Exactly solvable pieces for the SU(3) Heisenberg model on the anisotropic J₁–J₂ square lattice, J = (1, 1/2, 1/3)

SU(3) spins, each with three colours, sit on the infinite anisotropic J₁–J₂ square lattice (chains coupled by rungs and diagonals). Its 2D cell has one site (A), and A(1,0) is A shifted by (1,0) cells. Each cell's four bonds form three symmetry classes:
class 1, J₁ = 1: A–A(1,0) (making chains)
class 2, J₂ = 1/2: A–A(0,1) (making chains)
class 3, J₃ = 1/3: A–A(1,1), A–A(1,−1) (second neighbours, making separate nets)
H = Σ J Pᵢⱼ counts each bond once, and Pᵢⱼ swaps two sites' colours. Bound the ground-state energy per site, e.

Decimal bounds are rounded outwards (lower ones down, upper ones up). Gaps and percentages come from the printed numbers.

Let pₖ be the mean of ⟨P⟩ over class k. The classes have 1, 1 and 2 bonds per site, so e = p₁ + (1/2)p₂ + (2/3)p₃. An operator inequality on a small piece, averaged over its symmetry copies, constrains p₁, p₂ and p₃ in any state. Minimizing e under such constraints gives a lower bound. A piece's sites are numbered as listed. The sum C of all swaps within a set equals Σ (column − row) over the boxes of its Young diagram, which has at most three rows, and subsets' diagrams combine by the Littlewood–Richardson rule. Diagrams are given by row lengths, in the order of the C terms.

Single bonds allow −1 ≤ p₁, p₂, p₃ ≤ 1, so e ≥ −13/6, with the optimum p = (−1, −1, −1).

Stars.
(a) On the four-arm star {A, A(1,0), A(−1,0), A(0,1), A(0,−1)}, P₁₂+P₁₃+P₁₄+P₁₅ = C(1…5) − C(2…5) has minimum −2, at [2,2,1] [2,2] (C = −2, 0) and [3,1,1] [3,1] (C = 0, 2), and next −1, at [4,1] [4] (C = 5, 6). Its bonds 1–2, 1–3 (class 1) and 1–4, 1–5 (class 2) give 2p₁ + 2p₂ ≥ −2, which the last optimum's −4 violates.
(b) The four-arm star {A, A(1,0), A(−1,0), A(1,1), A(1,−1)} has the levels of (a). Its bonds 1–2, 1–3 (class 1) and 1–4, 1–5 (class 3) give 2p₁ + 2p₃ ≥ −2, which the last optimum's −4 violates.
(c) On the six-arm star {A, A(1,0), A(−1,0), A(1,1), A(1,−1), A(−1,1), A(−1,−1)}, P₁₂+P₁₃+P₁₄+P₁₅+P₁₆+P₁₇ = C(1…7) − C(2…7) has minimum −2, at [3,3,1] [3,3] (C = 1, 3), [4,2,1] [4,2] (C = 3, 5) and [5,1,1] [5,1] (C = 7, 9), and next −1. Its bonds 1–2, 1–3 (class 1) and 1–4, 1–5, 1–6, 1–7 (class 3) give 2p₁ + 4p₃ ≥ −2, which the last optimum's −6 violates.
By (a), (b) and (c), e = (1/4)(2p₁ + 2p₂) + (1/6)(2p₁ + 2p₃) + (1/12)(2p₁ + 4p₃) ≥ −1/2 − 1/3 − 1/6 = −1, now at p = (−1, 0, 0).

Simplices gain nothing, as p = (−1, 0, 0) still satisfies the one inequality kept for these pieces: 2p₁ + 2p₂ + 2p₃ ≥ −2, from equal weights on the tetrahedron {A, A(−1,0), A(0,1), A(−1,1)}.

Complete multipartite pieces.
(d) On the complete multipartite graph of 1 + 1 + 4 sites {A, A(0,1), A(1,0), A(−1,0), A(1,1), A(−1,1)}, P₁₂+P₁₃+P₁₄+P₁₅+P₁₆+P₂₃+P₂₄+P₂₅+P₂₆ = C(1…6) − C(3…6) has minimum −3, at [2³] [2,2] (C = −3, 0) and [4,1,1] [4] (C = 3, 6), and next −2, at [3,2,1] [3,1] (C = 0, 2). Its bonds 1–3, 1–4, 2–5, 2–6 (class 1), 1–2 (class 2) and 1–5, 1–6, 2–3, 2–4 (class 3) give 4p₁ + p₂ + 4p₃ ≥ −3, which the last optimum's −4 violates.
By (a) and (d), e = (1/6)(2p₁ + 2p₂) + (1/6)(4p₁ + p₂ + 4p₃) ≥ −1/3 − 1/2 = −5/6, now at p = (−2/3, −1/3, 0).

Pieces with weighted inner bonds.
(e) On the 9-site piece {A, A(1,0), A(−1,0), A(0,1), A(1,1), A(−1,1), A(0,−1), A(1,−1), A(−1,−1)}, P₁₂+P₁₃+P₁₄+P₁₅+P₁₆+P₁₇+P₁₈+P₁₉+P₄₅+P₄₆+P₇₈+P₇₉ = C(1…9) − C(2…9) + C(7…9) − C(8,9) + C(4…6) − C(5,6) has minimum −4, at [3³] [3,3,2] [1³] [1,1] [1³] [1,1] (C = 0, 0, −3, −1, −3, −1), [4,3,2] [4,3,1] [2,1] [2] [1³] [1,1] (C = 3, 4, 0, 1, −3, −1), [5,2,2] [5,2,1] [2,1] [2] [1³] [1,1] (C = 6, 7, 0, 1, −3, −1) and others, and next −3. Its six class-1, two class-2 and four class-3 bonds give 6p₁ + 2p₂ + 4p₃ ≥ −4, which the last optimum's −14/3 violates.
The new optimum also rests on a piece of an earlier kind.
(f) On the eight-arm star {A, A(1,0), A(−1,0), A(0,1), A(0,−1), A(1,1), A(1,−1), A(−1,1), A(−1,−1)}, P₁₂+P₁₃+P₁₄+P₁₅+P₁₆+P₁₇+P₁₈+P₁₉ = C(1…9) − C(2…9) has minimum −2, at [4,4,1] [4,4] (C = 6, 8), [5,3,1] [5,3] (C = 8, 10), [6,2,1] [6,2] (C = 12, 14) and others, and next −1. Its bonds 1–2, 1–3 (class 1), 1–4, 1–5 (class 2) and 1–6, 1–7, 1–8, 1–9 (class 3) give 2p₁ + 2p₂ + 4p₃ ≥ −2, which the last optimum's −2 just meets.
By (a), (f) and (e), e = (1/12)(2p₁ + 2p₂) + (1/24)(2p₁ + 2p₂ + 4p₃) + (1/8)(6p₁ + 2p₂ + 4p₃) ≥ −1/6 − 1/12 − 1/2 = −3/4, now at p = (−1/2, −1/2, 0).

Trial states give upper bounds.
A group of n sites, antisymmetrized in n colours, has P = −1 inside. Between groups of n and m sites with s colours in common, ⟨P⟩ = s/(nm).
Colour {A, A(−1,0)} with 1,2, {A(0,1), A(−1,1)} with 1,3 and {A(0,2), A(−1,2)} with 2,3, and repeat by (2,1) and (2,−2). Then p₁ = (3 × (−1) + 3 × 1/4)/6 = −3/8, p₂ = 1/4 and p₃ = (9 × 1/4 + 3 × 1/2)/12 = 5/16, so e ≤ −1/24 < −0.0416.
Colour {A, A(1,0), A(−1,0)} with 1,2,3, and repeat by (1,1) and (1,−2). Then p₁ = (2 × (−1) + 1/3)/3 = −5/9, p₂ = 1/3 and p₃ = 1/3, so e ≤ −1/6 < −0.1666.
Random colours have e = 13/18, and the second state gains 8/9 on that.

Each row keeps the pieces above it, except in the last column. Gaps run from the exact fractions above to the −1/6 of the second state, relative to that gain.
pieces added | inequalities kept for these pieces (the strongest for each left side) | e ≥ | gap | e ≥ from these and single bonds
single bonds | 6 | −2.1667 | 225% | −2.1667
stars | 18 | −1.0000 | 94% | −1.0000
simplices | 1 | −1.0000 | 94% | −1.1667
complete multipartite pieces | 8 | −0.8334 | 75% | −0.8334
pieces with weighted inner bonds | 110 | −0.7500 | 66% | −0.7709
The last column also rests on:
  2p₁ + 2p₂ ≥ −2, from equal weights on the square {A, A(1,1), A(1,0), A(0,1)} (opposite corners first)
  4p₁ + 4p₂ − 4p₃ ≥ −6, from weights 2 (1–2, 1–3, 1–4, 1–5) and −1 (2–4, 2–5, 3–4, 3–5) on the square pyramid {A, A(1,0), A(−1,0), A(0,1), A(0,−1)}
  2p₁ + 6p₂ + 4p₃ ≥ −4, from weights 1 (1–2, 1–3, 1–4, 1–5, 1–6, 1–7, 1–8, 1–9, 4–5, 4–6, 7–8, 7–9) on the 9-site piece {A, A(0,1), A(0,−1), A(1,0), A(1,1), A(1,−1), A(−1,0), A(−1,1), A(−1,−1)}
  for simplices, e = (1/2)p₁ + (1/6)p₃ + (1/4)(2p₁ + 2p₂ + 2p₃) ≥ −1/2 − 1/6 − 1/2 = −7/6
  for complete multipartite pieces, e = (1/6)(2p₁ + 2p₂) + (1/6)(4p₁ + p₂ + 4p₃) ≥ −1/3 − 1/2 = −5/6
  for pieces with weighted inner bonds, e = (1/96)(4p₁ + 4p₂ − 4p₃) + (29/192)(6p₁ + 2p₂ + 4p₃) + (5/192)(2p₁ + 6p₂ + 4p₃) ≥ −1/16 − 29/48 − 5/48 = −37/48
Of the inequalities kept in all rows together, 127 aren't printed above, as no bound in the table needs them.

So −0.7500 ≤ e ≤ −0.1666. The second state leaves slack 14/9 in (a), 26/9 in (f) and 8/3 in (e). Multiplied by 1/12, 1/24 and 1/8, that is 22%, 21% and 57% of the gap of 7/12. With e ≤ −1/6, single bonds and the lettered inequalities force p₁ ≤ 0.500; p₃ ≥ −0.625.

Varying J₂ alone also uses:
  2p₁ + 6p₂ + 4p₃ ≥ −4, as above
The bound is then a broken line:
J₂ | optimal p | e ≥
0 to 1/3 | (−1, 1, 0) | −1 + J₂
1/3 to 5/3 | (−1/2, −1/2, 0) | −1/2 − (1/2)J₂
5/3 to 2 | (0, −1, 1/2) | 1/3 − J₂